Positive kernels for the spin-1 chain with Ising couplings 1/r³ and a transverse field

Each site n ∈ ℤ has a spin Sₙ of length 1 (ħ = 1), and

H = Σₙ Σᵣ J(r) SˣₙSˣₙ₊ᵣ + Σₙ [−2 Sᶻₙ],

with J(r) = 1/r³ for every r ≥ 1. Bound the ground-state energy per site, e, with no cut-off on the range.

Bounds are rounded outwards (lower ones down, upper ones up), and each term of a lower bound is rounded down. Gaps and percentages come from the printed numbers.

For a block of ℓ adjacent spins with total spin T, let Q(ℓ) = (Tˣ)² ≥ 0. Summed over positions, it holds each pair at distance r < ℓ with weight 2(ℓ − r), and each (Sˣₙ)² with weight ℓ. Since J = 1, 1/8, 1/27, 1/64, 1/125, 1/216, … is convex, the numbers a(ℓ) = [J(ℓ − 1) − 2J(ℓ) + J(ℓ + 1)]/2 are positive: a(4) ≈ 0.00689, a(5) ≈ 0.00213, a(6) ≈ 0.000828, a(7) ≈ 0.000376, …. Per site, the sum of a(ℓ)Q(ℓ) over ℓ ≥ 4 is ½G(0) (Sˣₙ)² + Σᵣ G(r) SˣₙSˣₙ₊ᵣ, where G equals J for r ≥ 3 and continues inwards along a straight line, G(2) = 101/1728, G(1) = 23/288 and G(0) = 175/1728. G is called a positive kernel because this operator is nonnegative.

Taking that operator out of H leaves J − G = 265/288 at r = 1 and 115/1728 at r = 2, the short-range terms, and the self-energy −(175/3456) (Sˣₙ)². This is the sum of the translates of

K = (265/576) (Sˣ₁Sˣ₂ + Sˣ₂Sˣ₃) + (115/1728) Sˣ₁Sˣ₃ − (2/3) (Sᶻ₁ + Sᶻ₂ + Sᶻ₃) − (175/10368) [(Sˣ₁)² + (Sˣ₂)² + (Sˣ₃)²],

and so at least K's lowest level per site. The sectors of K begin at −2.11301 for even parity of the number of steps down from all spins up and −1.772 for odd. So e ≥ −2.1131.

A matrix-product state of bond dimension 16, with blocks of over 49 spins bounded piecewise by Cauchy–Schwarz, gives e ≤ −2.0650. It has ⟨Q(4)⟩ = 1.46, ⟨Q(5)⟩ = 1.78, ⟨Q(6)⟩ = 2.10, ⟨Q(7)⟩ = 2.42 and ⟨Q(12)⟩ = 4.00. Its Σ a(ℓ)⟨Q(ℓ)⟩ over 4 ≤ ℓ ≤ 49 is 0.0181, which is 38% of the gap from −2.0650 down to −2.1131.

Using only blocks with ℓ ≥ 6 gives G(0), …, G(4) ≈ 0.0249, 0.0215, 0.0181, 0.0147, 0.01137, so J − G ≈ 0.9785, 0.1069, 0.0223, 0.0043. Sharing each remaining term unevenly among its copies on five spins gives

K = 0.21 Sˣ₁Sˣ₂ + 0.26 Sˣ₂Sˣ₃ + 0.2735 Sˣ₃Sˣ₄ + 0.235 Sˣ₄Sˣ₅ + 0.055 Sˣ₁Sˣ₃ − 0.0081 Sˣ₂Sˣ₄ + 0.06 Sˣ₃Sˣ₅ + 0.01 Sˣ₁Sˣ₄ + 0.0123 Sˣ₂Sˣ₅ + 0.0043 Sˣ₁Sˣ₅ − 0.86 Sᶻ₂ − 0.19 Sᶻ₃ − 0.94 Sᶻ₄ − 0.01 Sᶻ₅ + 0.025 (Sˣ₁)² − 0.05 (Sˣ₂)² + 0.0426 (Sˣ₃)² − 0.06 (Sˣ₄)² + 0.03 (Sˣ₅)².

The sectors of K begin at −2.0702 for even parity and −2.0702 for odd. So e ≥ −2.0702 − 0.0002 (rounding of the couplings) = −2.0704.

Below, couplings that fit in a cluster are bounded by minimizing over density matrices with equal left and right marginals. The longer ones are each set to their least value, −J(r), or absorbed in a kernel that equals J at those distances. It is the straight line, or an optimized one that may hold any squares of weighted sums of 25 adjacent spins. A gap is the distance to −2.0650 as a fraction of |e| ≈ 2.0650.

spins | ΣJ beyond the cluster | bond by bond | gap | straight line | gap | optimized | gap | its time
3 | 0.077 | −2.142 | 3.7% | −2.089 | 1.2% | −2.082 | 0.82% | 0.06 s
4 | 0.040 | −2.111 | 2.2% | −2.076 | 0.53% | −2.0739 | 0.43% | 0.1 s
5 | 0.024 | −2.091 | 1.3% | −2.0698 | 0.23% | −2.0680 | 0.15% | 2 s

Altogether −2.0680 ≤ e ≤ −2.0650. The lower bound comes from the table's optimized entry for five spins, by a separate certificate that is not printed. On five spins the optimized kernel leaves a gap of 0.0030, 8.7 times smaller than the 0.0260 from bounding far bonds one by one. The kernels there, and the uncertified means of SˣₙSˣₙ₊ᵣ, are:

r | J | straight-line G | optimized G | mean with the optimized G | in the trial state
0 | – | 0.0249 | 0.0147 | – | –
1 | 1.0 | 0.0215 | 0.0101 | −0.146 | −0.144
2 | 0.13 | 0.0181 | 0.0071 | 0.049 | 0.042
3 | 0.037 | 0.0147 | 0.0063 | −0.036 | −0.017
4 | 0.016 | 0.0114 | 0.0071 | 0.060 | 0.006